Cutting 2-pyrone into fragments: lower bounds in the Hubbard model

The molecule is C₅H₄O₂, with the SMILES O=C1C=CC=CO1. Its seven heavy atoms, numbered in that order, have one π orbital each, and the seven bonds are 1–2–…–7 and 2–7. The Hamiltonian is H = −t Σ hᵢⱼ + Σ εᵢnᵢ + U Σ nᵢ↑nᵢ↓, where hᵢⱼ = Σσ (c†ᵢσ cⱼσ + h.c.) hops along a bond. Here t = 1 and U = 2, so energies are in units of t. The site energy εᵢ is −1 on oxygen 1, −3 on oxygen 7, and 0 elsewhere.

We bound E₀, the lowest energy of this finite lattice model with eight π electrons, using interacting pieces of at most six atoms.

Bounds are rounded outwards (lower ones down, upper ones up, after a tiny safety margin that can shift even round values). Gaps and percentages come from the printed numbers.

From above, the best determinant found gives −10.035 and a Lanczos vector of spin 0 over 1225 determinants gives E₀ ≤ −10.431, with a hopping energy of −7.79. For a lower bound, put xᵢ = nᵢ − 1 and qᵢ = xᵢ²/2. Since Σxᵢ = 1, the on-site terms equal 2Σqᵢ − x₁ − 3x₇ − 3, and any multiple μ(Σxᵢ − 1) can be subtracted. If H is cut into pieces, E₀ is at least the sum of their lowest eigenvalues, each taken over all electron numbers N and spins S (Anderson's bound).

Start with the bonds. Each term is shared equally among those of the seven pieces that contain it. Here μ = 1.2, which leaves a constant of −1.8. Like pieces share a row.

piece | how many | N, S | energy ≥
−h₁₂ + 2q₁ + (2/3)q₂ − 2.2x₁ − 0.4x₂ | 1 | 2, 0 | −1.849
−h₂₃ + (2/3)q₂ + q₃ − 0.4x₂ − 0.6x₃ | 1 | 2, 0 | −1.633
−h₂₇ + (2/3)q₂ + q₇ − 0.4x₂ − 2.1x₇ | 1 | 3, 1/2 | −2.094
−h₃₄ + q₃ + q₄ − 0.6(x₃ + x₄) | 3 | 2, 0 | −1.562
−h₆₇ + q₆ + q₇ − 0.6x₆ − 2.1x₇ | 1 | 3, 1/2 | −2.101

So E₀ ≥ −1.8 − 1.849 − 1.633 − 2.094 − 3×1.562 − 2.101 = −14.163. The pieces' ground states disagree: ⟨q₂⟩ is 0.098 in {2, 7} but 0.265 in {1, 2} (the trial state has 0.202). Moving a little of a term to the piece where it contributes the higher energy raises the sum.

The next table tunes the shares, then adds a free-electron piece that spans the whole graph (its minimum is −Σ|one-electron levels|), and then lets overlapping pieces trade terms Sᵢ·Sⱼ, xᵢxⱼ and longer hops that cancel in the sum. Each entry has its own tuned μ. A piece that lies inside a larger one is dropped. A linking piece is a bond that those rings miss, with its neighbours if that makes at most six.

pieces | how many | atoms in each | equal | tuned | free piece | trades | gap/hopping energy | seconds
bonds | 7 | 2 | −14.151 | −13.967 | −11.788 | −11.788 | 17% | 1.9
stars (an atom and its neighbours) | 6 | 3–4 | −11.628 | −11.046 | −10.936 | −10.863 | 5.5% | 2.1
connected triples | 8 | 3 | −11.989 | −11.294 | −11.034 | −10.937 | 6.5% | 3.5
hexagons with linking pieces | 2 | 4–6 | −10.794 | −10.499 | −10.499 | −10.480 | 0.63% | 5.4
connected sets of four | 9 | 4 | −11.582 | −10.848 | −10.814 | −10.550 | 1.5% | 6.8
bonds with all their neighbours | 6 | 4–5 | −11.352 | −10.741 | −10.741 | −10.505 | 0.95% | 4.9

For the hexagons with linking pieces, the three steps remove 81%, 0% and 5% of the equal shares' gap.

Here is a whole certificate on the hexagons with linking pieces, with the shares from the column “trades” rounded. Here μ = 0.23, which leaves a constant of −2.77. A piece's slack is its mean in the trial state less its bound.

piece | copies | N, S | energy ≥ | slack
−0.98h₁₂ − 0.01(h₁₃ + h₁₇) − 0.43h₂₃ − 0.28h₂₇ + 0.06h₃₇ + 2q₁ + 1.67q₂ + 0.23q₇ − 1.24x₁ − 0.07x₂ + 0.11x₃ − 0.06x₇ − 0.03x₂x₃ + 0.15x₂x₇ − 0.01x₃x₇ + 0.16S₂·S₃ − 0.3S₂·S₇ | 1 | 5, 1/2 | −1.705 | 0.033
−0.55h₂₃ − 0.01h₂₄ − 0.71h₂₇ − 0.99h₃₄ − 0.06h₃₇ − (h₄₅ + h₅₆ + h₆₇) + 0.33q₂ + 2(q₃ + q₄ + q₅ + q₆) + 1.77q₇ − 0.19x₂ − 0.35x₃ − 0.23(x₄ + x₅ + x₆) − 3.17x₇ + 0.03x₂x₃ − 0.15x₂x₇ + 0.01x₃x₇ − 0.16S₂·S₃ + 0.3S₂·S₇ | 1 | 6, 0 | −5.936 | 0.021
−0.02(h₁₂ + h₂₃) + 0.01(h₁₃ + h₁₇ + h₂₄) − 0.01(h₂₇ + h₃₄) + 0.01(x₁ + x₃) + 0.03x₂ | 1 | free | −0.088 | 0.014

So E₀ ≥ −2.77 − 1.705 − 5.936 − 0.088 = −10.499. The slacks add up to 0.068, which is this certificate's gap, and 49% of that lies in the piece on {1, 2, 3, 7}. The best entry in the table of all the cuts gives −10.480 ≤ E₀ ≤ −10.431.